Lower bounds from spin-reflection positivity for an acyclic C₁₂H₁₄ non-Kekulé diradical in the Hubbard model

The molecule is C₁₂H₁₄, with the SMILES [CH2]C=CC(=CC(=C)C=C)C([CH2])=C. Its 12 carbons, numbered in that order, have one π orbital each, and the 11 bonds are 1–2–…–7, 8–9, 10–11, 4–10, 6–8 and 10–12. The Hamiltonian is H = −t Σ hᵢⱼ + U Σ nᵢ↑nᵢ↓, where hᵢⱼ = Σσ (c†ᵢσ cⱼσ + h.c.) hops along a bond. Here t = 1 and U = 2, so energies are in units of t.

E(M) is the lowest energy of this finite lattice model with 12 π electrons and Sᶻ = M, that is, with total spin at least M. We certify these energies and the spin gap.

Bounds are rounded outwards (lower ones down, upper ones up), unless marked ≈. Differences and percentages come from the printed numbers, and errors marked < are rounded up.

Atoms 1, 3, 5, 7, 8 and 10 form one sublattice, against six in the other, and we start from half the difference, M = 0. Exchange particles and holes for the down spins, with a sign on one sublattice. A state becomes a 924×924 matrix W, indexed by the occupations a of six up electrons and b of six down holes. H acts as L(W) = TW + WT + D∘W, where T is the spinless hopping, ∘ multiplies entries, and D(a, b) = 12 − 2a·b. The cross term is minus a Gram matrix.

Replacing a Hermitian W by |W| can't raise that term and changes no other, so some lowest state has W₀ ⪰ 0 (Lieb). If W ≻ 0 and L(W) ⪰ eW, then E(0) tr(W₀W) = tr(W₀L(W)) ≥ e tr(W₀W). This matrix form of Barta's bound needs only 924×924 factorizations for 853,776 amplitudes. The Hückel levels are ±2.1813, ±1.7600, ±1.4142, ±0.8995, ±0.5792 and 0 (twice). W = 1 has L(W) = 2T, so the lowest six give e ≈ 2×(−6.8342) = −13.6684. The best determinant found gives −8.35062 and a converged Lanczos vector −9.06828. Errors below are measured from the latter, as shares of the correlation energy between the two, 0.71766.

The matrix exp(−βT) is a projected spin-density-wave state, and multiplying its entries by exp(−gD), a Gutzwiller factor, keeps it positive. With tr W² = 1 and δ = 10⁻⁷ added to the diagonal, the largest e and the Rayleigh quotient bracket E(0) (a dash is below −100):

β | g = 0 | g = 0.05 | g = 0.1 | g = 0.2 | g = 0.3
0.3 | [−10.9, −5.5] | [−11.1, −5.2] | [−11.3, −4.8] | [−11.6, −4.1] | [−11.9, −3.5]
0.5 | [−9.98, −7.3] | [−10.2, −7.0] | [−10.4, −6.7] | [−10.8, −6.0] | [−11.1, −5.3]
0.7 | [−21, −8.13] | [−9.95, −8.0] | [−9.81, −7.8] | [−10.2, −7.3] | [−10.6, −6.5]
1.5 | [–, −8.44] | [−43, −8.69] | [−19.1, −8.84] | [−9.46, −8.84] | [−9.76, −8.47]
3 | [–, −8.18] | [−60, −8.52] | [−31, −8.77] | [−18.3, −8.969] | [−15.7, −8.78]
10 | [–, −8.0] | [–, −8.41] | [−81, −8.67] | [−51, −8.90] | [−38, −8.75]

The best lower bound here, at β = 1.5 and g = 0.2, errs by 55%, and the best upper bound, at β = 3 and g = 0.2, by 14%. The latter state's own lower bound is worse than that of W = 1. Lanczos vectors grown from W = 1 needn't be positive, so δ is tuned for their lower bounds.

steps | least eigenvalue of W | δ | E(0) ≥ | error | E(0) ≤ | error
4 | −0.03 | 0.1 | −11.19 | 296% | −7.314 | 244%
8 | −0.008 | 0.03 | −9.88 | 113% | −8.864 | 28%
12 | −0.006 | 0.1 | −10.90 | 255% | −9.043 | 3.5%
16 | −5×10⁻⁴ | 0.003 | −10.23 | 162% | −9.0661 | 0.30%
24 | −2×10⁻⁵ | 3×10⁻⁴ | −9.30 | 32% | −9.06827 | 0.0014%
32 | −5×10⁻⁷ | 3×10⁻⁵ | −9.094 | 3.6% | −9.06828 | <0.002%

After 85 Lanczos steps, W's eigenvalues begin 0.625, 0.625, 0.168, 0.168 and 0.144, and six of the 924 are below 10⁻⁷. With δ = 10⁻⁹ it proves −9.06830 ≤ E(0) ≤ −9.06828, in 11 s. Other sectors go the same way.

M | size of W | free electrons | E(M) ≥ | E(M) ≤ | E(M) − E(M − 1)
0 | 924 | −13.6684 | −9.0683 | −9.0682 | –
1 | 792 | −13.6684 | −9.0365 | −9.0364 | [0.0317, 0.0319]
2 | 495 | −12.5100 | −8.2879 | −8.2878 | [0.7485, 0.7487]
3 | 220 | −10.7110 | −7.1689 | −7.1688 | [1.1189, 1.1191]
4 | 66 | −7.8826 | −5.3012 | −5.3011 | [1.8676, 1.8678]
5 | 12 | −4.3626 | −2.8989 | −2.8988 | [2.4022, 2.4024]
6 | 1 | 0.0000 | 0.0000 | 0.0000 | [2.8988, 2.8989]

So the ground state is a singlet, and the lowest state of higher spin is 0.0317 to 0.0319 above it, against 0.0000 for free electrons.